The best order of 6 unequal ions on a ring

6 classical particles move on a circle of radius 1: 1 of kind A (charge q = 2), 2 of kind B (charge q = 3), 1 of kind C (charge q = 4), 1 of kind D (charge q = 6) and 1 of kind E (charge q = 9). A pair at chord distance r adds qq′/r. Find the order in the ground state, and enclose its energy E₀.

Bounds, including the cost of other orders, are rounded outwards (lower ones down, upper ones up), and the closest rival's energy down and its slack up. Percentages come from the printed bounds.

Clusters first. Each pair is best off diametrically opposite, which gives AB 2 × 3, AC 1 × 4, AD 1 × 6, AE 1 × 9, BB 1 × 4.5, BC 2 × 6, BD 2 × 9, BE 2 × 13.5, CD 1 × 12, CE 1 × 18, DE 1 × 27. So E₀ ≥ 143.5. The sum of a triple's three such pair energies has the minimum (certified as below) ABB 12.079 (×1), ABC 14.893 (×2), ABD 20.409 (×2), ABE 28.524 (×2), ACD 24.912 (×1), ACE 34.671 (×1), ADE 46.755 (×1), BBC 19.019 (×1), BBD 25.733 (×1), BBE 35.587 (×1), BCD 30.938 (×2), BCE 42.503 (×2), BDE 56.052 (×2), CDE 65.133 (×1). Each pair lies in 4 triples, and dividing the total by 4 gives E₀ ≥ 162.63. The 15 clusters of 4, divided by 6, give 177.78. The 6 clusters of 5, divided by 4, give 190.60.

In a fixed cyclic order a pair's angle θ stays between 0 and 2π, and with r = 2 sin(θ/2) its energy has a second derivative of at least (1/8)qq′. Under shifts δ with Σqδ = 0, the pairs' Taylor terms ½ × (1/8)qq′(δ − δ′)² add up to (27/16)Σqδ², as Σq = 27. So trial angles with net torques G (per radian) bound their whole order by E ≥ E_trial − Σ (4/27)G²/q. Take ADBCBE at 0, 56, 116.8, 169, 221.7, 293.9 degrees. For each later particle, a row gives the distance, the pair energy and the torque on that particle, each calculated from the angles.
A₁ | 0.939, 12.780327, 12.0181 | 1.703, 3.522256, 1.0835 | 1.991, 4.0185, 0.1935 | 1.869, 3.21022, −0.6113 | 1.091, 16.502537, −12.6816
D₂ | 1.012, 17.785374, 15.1572 | 1.668, 14.390459, 4.7624 | 1.984, 9.070535, 0.5689 | 1.75, 30.855646, −8.5342
B₃ | 0.88, 13.638249, 13.9196 | 1.586, 5.675929, 2.1816 | 1.999, 13.504324, 0.1709
C₄ | 0.888, 13.517978, 13.6458 | 1.773, 20.302106, 5.2956
B₅ | 1.178, 22.912565, 15.7105
particle | G | slack
A₁ | −0.0022 | 3.59×10⁻⁷
D₂ | 0.0638 | 0.000101
B₃ | −0.0314 | 4.87×10⁻⁵
C₄ | −0.0659 | 0.000161
B₅ | 0.0745 | 0.000274
E₆ | −0.0388 | 2.48×10⁻⁵
The rows' pair energies sum to 40.03384 + 72.102014 + 32.818502 + 33.820084 + 22.912565. The minimum for ADBCBE is therefore in [201.68639, 201.68701].

trial for ADBCBE | lower | upper | gap/E₀
equal spacing | 192 | 204 | 5.9%
equilibrium rounded to 5° | 200.6 | 201.9 | 0.64%
equilibrium rounded to 1° | 201.6796 | 201.6879 | 0.0041%
equilibrium rounded to 0.1° | 201.68639 | 201.68701 | 0.00031%
Measured from the final upper bound, the cluster bounds leave 29%, 19%, 12% and 5.5%.

The closest rival, ACDBBE, taken at 0, 47.5, 114, 174.8, 222.8, 294.8, has the torques 0.015, 0.01, −0.011, −0.041, 0.073, −0.045, so it can't go below its energy less its slack, 201.7004 − 0.0005 = 201.6999. Certifying all 30 orders (up to rotation and reflection) at their equilibria, in interval arithmetic, took 0.07 s. The table has the lowest 14 and the highest two.
rank | order | spacings, each to the nearest degree | E, at least
1 | ADBCBE | 56, 61, 52, 53, 72, 66 | 201.68692
2 | ACDBBE | 47, 66, 61, 48, 72, 65 | 201.7004
3 | ACBDBE | 47, 52, 61, 62, 73, 65 | 201.7083
4 | ABDCBE | 42, 61, 67, 53, 72, 65 | 201.7164
5 | ADCBBE | 56, 66, 52, 48, 72, 66 | 201.7470
6 | ACBEBD | 46, 53, 72, 73, 62, 54 | 201.7790
7 | ABEBCD | 42, 72, 72, 53, 66, 54 | 201.7815
8 | ABCDBE | 42, 52, 66, 62, 73, 65 | 201.7849
9 | ABDBCE | 42, 61, 61, 53, 78, 65 | 201.7854
10 | ACEBBD | 47, 78, 72, 48, 61, 54 | 201.831
11 | ADBBCE | 56, 60, 47, 52, 78, 66 | 201.834
12 | ABECBD | 42, 72, 78, 53, 61, 54 | 201.853
13 | ABEBDC | 42, 71, 73, 62, 66, 46 | 201.902
14 | ABBDCE | 42, 47, 60, 68, 79, 64 | 201.943
29 | ABBDEC | 40, 46, 61, 89, 78, 46 | 202.475
30 | ABCEDB | 40, 52, 78, 89, 60, 40 | 202.518
The first equilibrium's energy is at most 201.68693. So 201.68692 ≤ E₀ ≤ 201.68693, and the ground state is ADBCBE. Any inequivalent order costs at least 0.013 more, about 0.0064% of E₀.